When does the well (2 + r)/(1 + r)⁵ first bind in the s wave? Pointwise and averaged bounds

Take H = −∇² − g v(r) (ħ = 1, mass ½) in the continuum in three dimensions, with v(r) = (2 + r)/(1 + r)⁵. Bound states with ℓ = 0 appear at g = g₁, g₂, …. Write the radial function at zero energy as f/r, and bound g₁ by iterating from f₀ = 1 − 1/(1 + r). Compare the start 1 − 1/(1 + r)², and the case of v multiplied by 1/(1 + r)².

Bounds are rounded outwards (lower ones down, upper ones up), and Temple's parameter ρ is rounded down. Errors and gaps come from the printed numbers.

Let h = Gf be the bounded solution of −h″ = v f with h(0) = 0. G has a positive kernel and eigenvalues 1/gⱼ, so g₁ lies between the extremes of f/Gf for any positive f (Collatz–Wielandt). Put fₙ₊₁ = Gfₙ and y = 1 + r.

v f₀ = 1/y⁴ − 1/y⁶
f₁ = 7/60 − 1/(6y²) + 1/(20y⁴)
f₀/f₁ has an interior minimum just above 6.33 at r ≈ 0.64, and has its maximum 1/(7/60) = 60/7 ≈ 8.5714 at r = ∞.
v f₁ = 7/(60y⁴) + 7/(60y⁵) − 1/(6y⁶) − 1/(6y⁷) + 1/(20y⁸) + 1/(20y⁹)
f₂ = 5/288 − 7/(360y²) − 7/(720y³) + 1/(120y⁴) + 1/(180y⁵) − 1/(840y⁶) − 1/(1120y⁷)
f₁/f₂ has an interior minimum just above 6.51 at r ≈ 0.48, and has its maximum (7/60)/(5/288) = 168/25 = 6.72 at r = ∞.
v f₂ = 5/(288y⁴) + 5/(288y⁵) − 7/(360y⁶) − 7/(240y⁷) − 1/(720y⁸) + 1/(72y⁹) + 11/(2520y¹⁰) − 1/(480y¹¹) − 1/(1120y¹²)
f₃ = 52693/19958400 − 5/(1728y²) − 5/(3456y³) + 7/(7200y⁴) + 7/(7200y⁵) + 1/(30240y⁶) − 1/(4032y⁷) − 11/(181440y⁸) + 1/(43200y⁹) + 1/(123200y¹⁰)
f₂/f₃ has an interior minimum just above 6.537 at r ≈ 0.20, and has its maximum (5/288)/(52693/19958400) = 346500/52693 ≈ 6.5758 at r = ∞.

G is symmetric, so aᵢ₊ⱼ = ∫₀^∞ v fᵢ fⱼ dr depends only on i + j, and each aₖ/aₖ₊₁ is a Rayleigh quotient above g₁.
a₀ = 1/3 − 1/4 − 1/5 + 1/6 = 1/20 = 0.05
a₁ = 7/180 − 17/300 + 13/420 − 1/180 = 4/525 ≈ 0.007619048, a₀/a₁ = 105/16 = 6.5625
a₂ = 5/864 − 53/7200 − 7/4320 + 1/252 + 11/5760 − 1/945 − 13/20160 + 1/9240 + 1/13440 = 3869/3326400 ≈ 0.001163119, a₁/a₂ = 25344/3869 ≈ 6.550530
a₃ ≈ 0.00017760843, a₂/a₃ = 36213840/5529857 ≈ 6.548784
a₄ ≈ 0.000027122099, a₃/a₄ ≈ 6.548477

Temple's inequality needs a number ρ ≤ g₂. Here Tr G = ∫ r v dr = 1/4 = 0.25, so g₁ ≤ a₁/a₂ ≤ 6.551 gives g₂ ≥ 1/(1/4 − 1/6.551) ≥ 10.2. With ρ = 10.2, g₁ ≥ (ρaₖ₊₁ − aₖ)/(ρaₖ₊₂ − aₖ₊₁) if the numerator is positive, and k = 0 gives about 0.0277143/0.00424477. The row for fₙ gives the extremes of fₙ₋₁/fₙ, and then Temple's lower and Rayleigh's upper bound from the unrounded moments up to a₂ₙ, each pair with its relative gap.

iterate | least ratio | greatest | gap/g₁ | Temple | Rayleigh | gap/g₁
f₁ | 6.33 | 8.58 | 34% | 6.529 | 6.5506 | 0.33%
f₂ | 6.510 | 6.72 | 3.2% | 6.54792 | 6.548477 | 0.0085%
f₃ | 6.537 | 6.576 | 0.60% | 6.548374 | 6.5483998 | 0.00039%

A validated node count gives 6.54839530 < g₁ < 6.54839531, and g₂ ≈ 26.46. Measured from the middle of that interval, the last step divided the least ratio's error by 3.4 and Rayleigh's by 18. Knowing g₂ ≥ 26.4 would raise Temple's bound at f₂ to 6.548375, and cut its error from 0.0073% to 0.00031%.

Starting instead from f₀ = 1 − 1/(1 + r)²:
v f₀ = 1/y⁴ + 1/y⁵ − 1/y⁶ − 1/y⁷
f₁ = 1/6 − 1/(6y²) − 1/(12y³) + 1/(20y⁴) + 1/(30y⁵)
f₀/f₁ has its minimum 1/(1/6) = 6 at r = ∞, and has its maximum, from the slopes, 2/(13/60) = 120/13 ≈ 9.2308 at r = 0. Indeed f₀ − 6f₁ = z³(1 − z)(5 + 2z)/10 ≥ 0, with z = 1/y.
v f₁ = 1/(6y⁴) + 1/(6y⁵) − 1/(6y⁶) − 1/(4y⁷) − 1/(30y⁸) + 1/(12y⁹) + 1/(30y¹⁰)
f₂ = 113/4320 − 1/(36y²) − 1/(72y³) + 1/(120y⁴) + 1/(120y⁵) + 1/(1260y⁶) − 1/(672y⁷) − 1/(2160y⁸)
f₁/f₂ has its minimum (1/6)/(113/4320) = 720/113 ≈ 6.3717 at r = ∞, and has its maximum, from the slopes, (13/60)/(191/6048) = 6552/955 ≈ 6.8607 at r = 0. Indeed f₁ − (720/113)f₂ = z²(1 − z)(490 + 735z + 588z² − 350z³ − 590z⁴ − 140z⁵)/47460 ≥ 0, with z = 1/y.
a₀ = 1/3 + 1/4 − 2/5 − 1/3 + 1/7 + 1/8 = 33/280 ≈ 0.1178571
a₁ = 1/18 + 1/24 − 1/15 − 5/72 + 2/105 + 1/24 + 1/135 − 1/120 − 1/330 = 743/41580 ≈ 0.01786917, a₀/a₁ = 9801/1486 ≈ 6.595559
a₂ = 117809/43243200 ≈ 0.002724336, a₁/a₂ = 772720/117809 ≈ 6.559091
So a₁/a₂ gives g₁ ≤ 6.560, an error of 0.18% instead of 0.034%, and f₁/f₂ lies between 6.37 and 6.87, a gap of 7.6% instead of 3.2%.

For v multiplied by 1/(1 + r)², from f₀ = 1 − 1/(1 + r):
v f₀ = 1/y⁶ − 1/y⁸
f₁ = 11/420 − 1/(20y⁴) + 1/(42y⁶)
f₀/f₁ has an interior minimum just above 16.5 at r ≈ 0.15, and has its maximum 1/(11/420) = 420/11 ≈ 38.182 at r = ∞.
v f₁ = 11/(420y⁶) + 11/(420y⁷) − 1/(20y¹⁰) − 1/(20y¹¹) + 1/(42y¹²) + 1/(42y¹³)
f₂ = 67/50400 − 11/(8400y⁴) − 11/(12600y⁵) + 1/(1440y⁸) + 1/(1800y⁹) − 1/(4620y¹⁰) − 1/(5544y¹¹)
f₁/f₂ has its minimum, from the slopes, (2/35)/(443/138600) = 7920/443 ≈ 17.878 at r = 0, and has its maximum (11/420)/(67/50400) = 1320/67 ≈ 19.701 at r = ∞. Indeed f₁ − (7920/443)f₂ = (1 − z)³(451 + 1353z + 2706z² + 4510z³ + 1818z⁴ − 2466z⁵ − 3912z⁶ − 2520z⁷ − 600z⁸)/186060 ≥ 0, with z = 1/y.
a₀ = 1/5 − 1/6 − 1/7 + 1/8 = 13/840 ≈ 0.01547619
a₁ = 11/2100 − 11/2940 − 1/180 + 31/4620 − 1/546 = 1292/1576575 ≈ 0.0008194980, a₀/a₁ = 195195/10336 ≈ 18.88497
a₂ = 61879/1403438400 ≈ 0.00004409100, a₁/a₂ = 12651264/680669 ≈ 18.58651
a₃ ≈ 2.378917×10⁻⁶, a₂/a₃ ≈ 18.53406
a₄ ≈ 1.284271×10⁻⁷, a₃/a₄ ≈ 18.52348
Tr G = 1/12 ≈ 0.083333 and g₁ ≤ a₁/a₂ ≤ 18.59 allow ρ = 33.8. Temple's quotient at f₂ is about 0.0000363164/(1.96192×10⁻⁶), so the moments give 18.5106 ≤ g₁ ≤ 18.5235, while f₁/f₂ lies between 17.87 and 19.8. These gaps are 0.070% and 10% of the node count's g₁ ≈ 18.52.